Moment hierarchy for the mixed-spin (1, 3/2) Heisenberg model on a bond-depleted diamond lattice, J = (1, 1, 1)

Spins 1 (A sites) and 3/2 (B sites) sit on an infinite diamond lattice with 3/16 of its bonds removed. Its 3D cell has eight sites (A1, A2, B1 to B6), and B3(0,−1,−1) is B3 shifted by (0,−1,−1) cells. Each cell's 13 bonds form three symmetry classes:
class 1, J₁ = 1: A1–B2, A1–B3, A1–B6, A2–B1, A2–B4, A2–B5 (making three-arm stars)
class 2, J₂ = 1: B1–B2, B1–B3(0,−1,−1), B2–B5(1,0,1), B3–B4(1,0,1), B4–B6, B5–B6(0,−1,−1) (making hexagons)
class 3, J₃ = 1: A1–A2(0,0,1) (making dimers)
H = Σ J Sᵢ·Sⱼ counts each bond once, with ħ = 1. Bound the ground-state energy per site, e.

Bounds and proved ranges are rounded outwards (lower ends down, upper ends up). Gaps and percentages come from the printed numbers.

Let c₁, c₂, c₃ be the means of ⟨S·S⟩ over each class. Then e = 0.75 c₁ + 0.75 c₂ + 0.125 c₃. Squares give a first bound. Their four-spin terms cancel by S×S = iS, and an unbonded pair is given its extreme S·S.
Let S be A1's spin, and L₁ the sum over B2, B3, B6 and L₃ the spin of A2(0,0,1). For U = −6.4 S − L₁ − 0.9 L₃ + iS×(L₁ + 0.9 L₃) and V = 6.4 + S·(L₁ + 0.9 L₃),
  0 ≤ U†·U + V² = 122.88 + 35.4 S·L₁ + 32.13 S·L₃ + 3L₁² + 5.4 L₁·L₃ + 2.43 L₃².
On average S·L₁ = 3c₁, S·L₃ = c₃, L₁² ≤ 24.75, L₁·L₃ ≤ 4.5 and L₃² = 2, so 106.2 c₁ + 32.13 c₃ ≥ −226.29.
Let S be B1's spin, and L₁ the spin of A2 and L₂ the sum over B2, B3(0,−1,−1). For U = −4.8 S − 1.3 L₁ − 1.5 L₂ + iS×(0.9 L₁ + L₂) and V = 7.2 + S·(0.9 L₁ + L₂),
  0 ≤ U†·U + V² = 138.24 + 30.93 S·L₁ + 34.4 S·L₂ + 4.7275 L₁² + 10.65 L₁·L₂ + 6L₂².
On average S·L₁ = c₁, S·L₂ = 2c₂, L₁² = 2, L₁·L₂ ≤ 3 and L₂² ≤ 12, so 30.93 c₁ + 68.8 c₂ ≥ −251.645.
Multiplying by 0.003887 and 0.0109 and adding gives e ≥ −3.62252 + R, with the remainder R = 0.00007 c₁ + 0.00008 c₂ + 0.00012 c₃ (rounded away from zero). Since c₁ ≥ −5/2, c₂ ≥ −15/4 and c₃ ≥ −2, R ≥ −0.00072. So e ≥ −3.6233.

Any state bounds e from above. These repeat a unit along the given cell vectors, perhaps with commuting or disjoint gates on top, so that interval arithmetic can evaluate them on the infinite lattice.
optimized unit | repeated by | e ≤
eight unentangled spins | (1,0,0) (0,1,0) (0,0,1) | −2.9375 + 10⁻⁶
eight spins with 13 commuting gates exp(−iθSᶻSᶻ), one a bond, in local axes | (1,0,0) (0,1,0) (0,0,1) | −3.2976
one 8-site cluster | (1,0,0) (0,1,0) (0,0,1) | −3.2473
one 8-site cluster joined by two 2-site gates | (1,0,0) (0,1,0) (0,0,1) | −3.2984

The matrix ⟨P†Q⟩ over any list of operators is positive semidefinite in every state. A ground state averaged over symmetries keeps its energy, so entries can be equated under translations and 12 point operations, and many vanish or coincide by spin symmetries and time reversal. Optimizing over the remaining entries, or moments, is a semidefinite program, whose dual certificate is verified in interval arithmetic. Lists are centred on A1 and B1, with 1 included, and reach is the sum of an operator's sites' distances from the centre, in bonds. For example, with A1, B2, A2(0,0,1) as sites 0 to 2, the matrix's real part, summed over components, includes
P \ Q | S₀ | S₁ | S₂ | iS₀×S₁ | iS₀×S₂
S₀ | 2 | c₁ | c₃ | −c₁ | −c₃
S₁ | c₁ | 15/4 | ⟨S₁·S₂⟩ | c₁ | 0
S₂ | c₃ | ⟨S₁·S₂⟩ | 2 | 0 | c₃
iS₀×S₁ | −c₁ | c₁ | 0 | 15/2 − c₁ − ⟨(S₀·S₁)²⟩ | 2⟨S₁·S₂⟩ − Re⟨(S₀·S₁)(S₀·S₂)⟩
iS₀×S₂ | −c₃ | 0 | c₃ | 2⟨S₁·S₂⟩ − Re⟨(S₀·S₁)(S₀·S₂)⟩ | 4 − c₃ − ⟨(S₀·S₂)²⟩

rung | operators added (how many at each centre) | moments | e ≥ | relative gap to −3.2984 | uncertified c₁, c₂, c₃ | seconds
1 | Sᵢ to reach 1 (5+4) | 7 | −5.1165 | 55% | −2.74, −3.75, −2.00 | <0.1
2 | Sᵢ to reach 4 (53+51) | 143 | −5.1165 | 55% | −2.74, −3.75, −2.00 | <0.1
3 | Sᵢ·Sⱼ on bonds to reach 3 (13+10) | 173 | −5.1165 | 55% | −2.74, −3.75, −2.00 | <0.1
4 | Sᵢ×Sⱼ on bonds to reach 5 (31+27) | 351 | −3.4664 | 5.1% | −1.71, −2.74, −1.08 | 0.2
5 | rank-2 SᵢSⱼ on bonds to reach 3 (13+10) | 351 | −3.4664 | 5.1% | −1.71, −2.74, −1.08 | 0.2
6 | products of spins two steps apart to reach 2 (45+30) | 652 | −3.4364 | 4.2% | −1.69, −2.72, −1.05 | 0.3
7 | three-spin products to reach 3 (60+40) | 1287 | −3.4214 | 3.7% | −1.68, −2.71, −1.04 | 1
8 | Sᵢ to reach 6 (152+146); Sᵢ·Sⱼ on bonds to reach 5 (31+27); Sᵢ×Sⱼ on bonds to reach 9 (115+109); rank-2 SᵢSⱼ on bonds to reach 5 (31+27); three-spin products to reach 5 (84+60) | 4498 | −3.4048 | 3.2% | −1.67, −2.70, −1.04 | 39
Rank 2 is the symmetric traceless part of the tensor product, and pairs two steps apart get all three products. Three-spin products live on connected triples, as Sᵢ(Sⱼ·Sₖ) and Sᵢ·(Sⱼ×Sₖ). The levels of a bond require c₁ ≥ −2.5, but rungs 1, 2 and 3 have −2.74, −2.74 and −2.74. Rung 4 has −1.71.

Starting from rung 7's −3.4214, each group of operators is either dropped or extended by one shell, and the extensions' gains were used to choose rung 8:
operators | e ≥ if dropped | next reach (how many) | moments | e ≥ if extended
Sᵢ | −3.4861 | 5 (92+92) | 1809 | −3.4144
Sᵢ·Sⱼ on bonds | −3.4296 | 5 (31+27) | 1420 | −3.4213
Sᵢ×Sⱼ on bonds | −3.4760 | 7 (61+56) | 1779 | −3.4129
rank-2 SᵢSⱼ on bonds | −3.4214 | 5 (31+27) | 1420 | −3.4213
products of spins two steps apart | −3.4309 | 4 (126+105) | 2107 | −3.4190
three-spin products | −3.4364 | 5 (84+60) | 1785 | −3.4194
Dropping Sᵢ costs most, 0.0647 or 53% of that rung's gap. Of the extensions that were run, that of Sᵢ×Sⱼ on bonds gains most, 0.0085 or 6.9% of that rung's gap.

Rung 8 raises the −3.6233 worked out above to −3.4048, with a separate certificate that isn't printed. So −3.4048 ≤ e ≤ −3.2984, which is 0.3609 to 0.4673 below the unentangled state's −2.9375. Quantum Monte Carlo on 1728 sites at temperature 1/20 gives an uncertified −3.3747 ± 0.0007, 28% of the way from the lower bound to the upper. Minimizing and maximizing a mean under rung 7 and e ≤ −3.2984 bounds it too.
symmetry-averaged mean | rung 8, uncertified | best trial state | proved range
c₁ | −1.669 | −1.564 | −1.822 to −1.319
c₂ | −2.698 | −2.685 | −2.840 to −2.438
c₃ | −1.036 | −0.893 | −1.588 to 0.158 (valid, but the solve stopped short)
S·S on A1–B1 (2 steps) | 1.323 | not run | 0.946 to 1.482
S·S on A1–B1(0,0,1) (2 steps) | 1.218 | not run | −0.375 to 1.477
S·S on A1–A2 (3 steps) | −0.864 | not run | −1.292 to −0.100
S·S on A1–B2(−1,0,0) (3 steps) | −1.199 | not run | not run
S·S on A1–A1(1,0,0) (4 steps) | 0.806 | not run | not run

At other values of J₂, rung 7 and a state with commuting gates, its repeating unit and angles chosen afresh for each row, give these bounds, beside the rung's uncertified means:
J₂ | e ≥ | e ≤ | relative gap | c₁ | c₂ | c₃ | S·S on A1–B1
0.25 | −1.9329 | −1.8814 | 2.7% | −1.78 | −2.54 | −0.97 | 1.33
0.5 | −2.4187 | −2.3435 | 3.2% | −1.75 | −2.63 | −0.99 | 1.34
0.75 | −2.9164 | −2.8175 | 3.5% | −1.71 | −2.68 | −1.02 | 1.34
1.25 | −3.9315 | −3.7815 | 4.0% | −1.65 | −2.73 | −1.07 | 1.33
1.5 | −4.4455 | −4.2680 | 4.2% | −1.62 | −2.75 | −1.09 | 1.33
2 | −5.4822 | −5.2462 | 4.5% | −1.57 | −2.78 | −1.13 | 1.31